Effective mass along ∇x from the ground state's density, in a hexagonal lattice with plane group p3

In the infinite continuum, H = −∇² + (∇²√ρ)/√ρ has ground state √ρ, where

ρ = 1 − 0.2 C₁ + 0.3 C₂ + 0.1 C₃ − 0.1 C₄
C₁ = cos x + cos y + cos(x − y)
C₂ = cos(2x − y) + cos(x − 2y) + cos(x + y)
C₃ = sin(2x − y) − sin(x − 2y) − sin(x + y)
C₄ = sin 2x − sin 2y − sin(2x − 2y)

The coordinates are the phases of the reciprocal basis vectors, in which ∇² = ∂x² + ∂x∂y + ∂y². For small k along ∇x the lowest band is φ|k|². Bound φ = m/m*, which is also a mean-field condensate's superfluid fraction at this density.

Bounds and percentage ranges are rounded outwards (lower limits down, upper ones up). Percentages come from the printed numbers.

For periodic u, the state √ρ exp(iκ(x + u)) has energy κ²J, where J = ⟨ρ|∇(x + u)|²⟩ is a mean over the cell. The best u is exact to order κ², so φ = min J. Subdividing the cell proves 0.17 ≤ ρ ≤ 2.46, so φ ≥ 0.17. By Cauchy–Schwarz, any conserved current also gives a lower bound. A uniform one gives φ ≥ 1/⟨1/ρ⟩ ≥ 0.75. At fixed x, ρ averages to 1 − 0.2 cos x − 0.1 sin 2x, so the best u(x) gives the harmonic mean of that, φ ≤ 0.98.

Any u has a residual r = ∇·ρ∇(x + u), and correcting it would lower J by exactly ⟨r (−∇·ρ∇)⁻¹ r⟩. Replacing ρ there by its extremes puts the minimum between J − R/0.17 and J − R/2.46, where R = ⟨r (−∇²)⁻¹ r⟩. These 43 waves are needed, with −∇²f = tf:

wave | t | mean square
f₁ = sin x | 1 | 1/2
f₂ = sin(x − y) | 1 | 1/2
f₃ = sin y | 1 | 1/2
f₄ = cos(2x − y) | 3 | 1/2
f₅ = sin(2x − y) | 3 | 1/2
f₆ = cos(x + y) | 3 | 1/2
f₇ = sin(x + y) | 3 | 1/2
f₈ = cos 2x | 4 | 1/2
f₉ = cos(2x − 2y) | 4 | 1/2
f₁₀ = cos 2y | 4 | 1/2
f₁₁ = cos x | 1 | 1/2
f₁₂ = cos(x − y) | 1 | 1/2
f₁₃ = cos y | 1 | 1/2
f₁₄ = cos(x − 2y) | 3 | 1/2
f₁₅ = sin(x − 2y) | 3 | 1/2
f₁₆ = sin 2x | 4 | 1/2
f₁₇ = sin(2x − 2y) | 4 | 1/2
f₁₈ = sin 2y | 4 | 1/2
f₁₉ = cos(3x − y) | 7 | 1/2
f₂₀ = sin(3x − y) | 7 | 1/2
f₂₁ = cos(3x − 2y) | 7 | 1/2
f₂₂ = sin(3x − 2y) | 7 | 1/2
f₂₃ = cos(2x + y) | 7 | 1/2
f₂₄ = sin(2x + y) | 7 | 1/2
f₂₅ = cos(2x − 3y) | 7 | 1/2
f₂₆ = sin(2x − 3y) | 7 | 1/2
f₂₇ = cos(x + 2y) | 7 | 1/2
f₂₈ = sin(x + 2y) | 7 | 1/2
f₂₉ = cos(x − 3y) | 7 | 1/2
f₃₀ = cos 3x | 9 | 1/2
f₃₁ = sin 3x | 9 | 1/2
f₃₂ = cos(3x − 3y) | 9 | 1/2
f₃₃ = sin(3x − 3y) | 9 | 1/2
f₃₄ = cos 3y | 9 | 1/2
f₃₅ = sin 3y | 9 | 1/2
f₃₆ = cos(4x − 2y) | 12 | 1/2
f₃₇ = sin(4x − 2y) | 12 | 1/2
f₃₈ = cos(2x + 2y) | 12 | 1/2
f₃₉ = sin(2x + 2y) | 12 | 1/2
f₄₀ = cos(4x − y) | 13 | 1/2
f₄₁ = cos(4x − 3y) | 13 | 1/2
f₄₂ = cos(3x + y) | 13 | 1/2
f₄₃ = cos(x + 3y) | 13 | 1/2

∇x·∇C₁ = −f₁ − 0.5 f₂ − 0.5 f₃, ∇x·∇C₂ = −1.5 f₅ − 1.5 f₇, ∇x·∇C₃ = 1.5 f₄ − 1.5 f₆ and ∇x·∇C₄ = 2 f₈ − f₉ − f₁₀. So u = 0 has r = 0.2 f₁ + 0.1 f₂ + 0.1 f₃ + 0.15 f₄ − 0.45 f₅ − 0.15 f₆ − 0.45 f₇ − 0.2 f₈ + 0.1 f₉ + 0.1 f₁₀ and R = 0.2²×(1/2)/1 + 0.1²×(1/2)/1 + 0.1²×(1/2)/1 + 0.15²×(1/2)/3 + 0.45²×(1/2)/3 + 0.15²×(1/2)/3 + 0.45²×(1/2)/3 + 0.2²×(1/2)/4 + 0.1²×(1/2)/4 + 0.1²×(1/2)/4 ≈ 0.1125, giving 0.33 ≤ φ ≤ 0.96, which gains nothing from below. Next vary u in f₁, f₂, f₅ and f₇.

−∇·(C₁∇f₁) = (1/4) f₂ + (1/4) f₃ + (3/4) f₅ + (3/4) f₇ + f₁₆
−∇·(C₂∇f₁) = (1/4) f₂ + (1/4) f₃ + (1/2) f₁₇ + (1/2) f₁₈ + (5/4) f₂₀ + (5/4) f₂₄
−∇·(C₃∇f₁) = (1/2) f₉ − (1/2) f₁₀ − (1/4) f₁₂ + (1/4) f₁₃ − (5/4) f₁₉ + (5/4) f₂₃
−∇·(C₄∇f₁) = −(1/2) f₁₁ + f₂₁ + f₂₇ − (3/2) f₃₀
−∇·(C₁∇f₂) = (1/4) f₁ − (1/4) f₃ + (3/4) f₅ + (3/4) f₁₅ + f₁₇
−∇·(C₂∇f₂) = (1/4) f₁ − (1/4) f₃ + (1/2) f₁₆ − (1/2) f₁₈ + (5/4) f₂₂ + (5/4) f₂₆
−∇·(C₃∇f₂) = (1/2) f₈ − (1/2) f₁₀ − (1/4) f₁₁ + (1/4) f₁₃ − (5/4) f₂₁ + (5/4) f₂₅
−∇·(C₄∇f₂) = (1/2) f₁₂ − f₁₉ − f₂₉ + (3/2) f₃₂
−∇·(C₁∇f₅) = (3/4) f₁ + (3/4) f₂ + (3/2) f₁₆ + (3/2) f₁₇ + (9/4) f₂₀ + (9/4) f₂₂
−∇·(C₂∇f₅) = (3/4) f₇ + (3/4) f₁₅ + (9/4) f₃₁ + (9/4) f₃₃ + 3 f₃₇
−∇·(C₃∇f₅) = −(3/4) f₆ − (3/4) f₁₄ + (9/4) f₃₀ + (9/4) f₃₂ − 3 f₃₆
−∇·(C₄∇f₅) = (3/2) f₂₃ − (3/2) f₂₅ − 3 f₄₀ + 3 f₄₁
−∇·(C₁∇f₇) = (3/4) f₁ + (3/4) f₃ + (3/2) f₁₆ + (3/2) f₁₈ + (9/4) f₂₄ + (9/4) f₂₈
−∇·(C₂∇f₇) = (3/4) f₅ − (3/4) f₁₅ + (9/4) f₃₁ + (9/4) f₃₅ + 3 f₃₉
−∇·(C₃∇f₇) = (3/4) f₄ + (3/4) f₁₄ − (9/4) f₃₀ − (9/4) f₃₄ + 3 f₃₈
−∇·(C₄∇f₇) = (3/2) f₁₉ − (3/2) f₂₉ − 3 f₄₂ + 3 f₄₃

With coefficients c₁, c₂, c₅ and c₇, J = 1 − 0.2 c₁ − 0.1 c₂ + 0.45 c₅ + 0.45 c₇ + 0.5 c₁² + 0.025 c₁c₂ − 0.15 c₁c₅ − 0.15 c₁c₇ + 0.5 c₂² − 0.15 c₂c₅ + 1.5 c₅² + 0.225 c₅c₇ + 1.5 c₇². Near its minimum, u = 0.16 f₁ + 0.08 f₂ − 0.13 f₅ − 0.13 f₇ has J ≈ 0.922 and
r = −0.001 f₁ − 0.0035 f₂ + 0.0785 f₃ + 0.15975 f₄ + 0.00525 f₅ − 0.15975 f₆ − 0.00675 f₇ − 0.204 f₈ + 0.092 f₉ + 0.112 f₁₀ − 0.006 f₁₁ + 0.008 f₁₂ − 0.006 f₁₃ + 0.012 f₁₅ − 0.058 f₁₆ − 0.047 f₁₇ − 0.051 f₁₈ − 0.0075 f₁₉ − 0.1185 f₂₀ + 0.026 f₂₁ − 0.0885 f₂₂ − 0.0395 f₂₃ − 0.1185 f₂₄ + 0.0095 f₂₅ − 0.03 f₂₆ + 0.016 f₂₇ − 0.0585 f₂₈ + 0.0115 f₂₉ − 0.024 f₃₀ + 0.1755 f₃₁ + 0.04125 f₃₂ + 0.08775 f₃₃ − 0.02925 f₃₄ + 0.08775 f₃₅ − 0.039 f₃₆ + 0.117 f₃₇ + 0.039 f₃₈ + 0.117 f₃₉ + 0.039 f₄₀ − 0.039 f₄₁ + 0.039 f₄₂ − 0.039 f₄₃.
Then R ≈ 0.0279 (its largest parts being 19% from f₈, 15% from f₄ and 15% from f₆), so 0.75 ≤ φ ≤ 0.92. The best u has the symmetry of ∇x·∇ρ, and all such waves up to a cutoff give:

symmetrized waves in u | J ≤ | φ ≥ | φ ≤ | width/(1 − φ) | time
18 with t ≤ 4 | 0.901 | 0.832 | 0.896 | 57% | 0.6 ms
42 with t ≤ 12 | 0.891 | 0.876 | 0.890 | 12% | 0.7 ms
96 with t ≤ 27 | 0.8875 | 0.8854 | 0.8874 | 1.8% | 0.9 ms
222 with t ≤ 61 | 0.88696 | 0.88683 | 0.88695 | 0.11% | 2 ms
378 with t ≤ 103 | 0.886926 | 0.886913 | 0.886925 | 0.011% | 9 ms

So 1.127491 ≤ m*/m ≤ 1.127507. Second order in ρ − 1 gives 1 − 0.1125, which is provably too high, by 0.50% to 0.52% of 1 − φ.

Changing the modulation gives:

ρ | second order | certified φ
1 − 0.1 C₁ + 0.15 C₂ + 0.05 C₃ − 0.05 C₄ | 0.972 | [0.972, 0.973]
1 + 0.1 C₁ − 0.15 C₂ − 0.05 C₃ + 0.05 C₄ | 0.972 | [0.967, 0.968]
1 + 0.3 C₂ + 0.1 C₃ − 0.1 C₄ | 0.918 | [0.911, 0.912]
1 − 0.2 C₁ + 0.1 C₃ − 0.1 C₄ | 0.955 | [0.949, 0.950]
1 − 0.2 C₁ + 0.3 C₂ − 0.1 C₄ | 0.895 | [0.900, 0.901]
1 − 0.2 C₁ + 0.3 C₂ + 0.1 C₃ | 0.895 | [0.898, 0.899]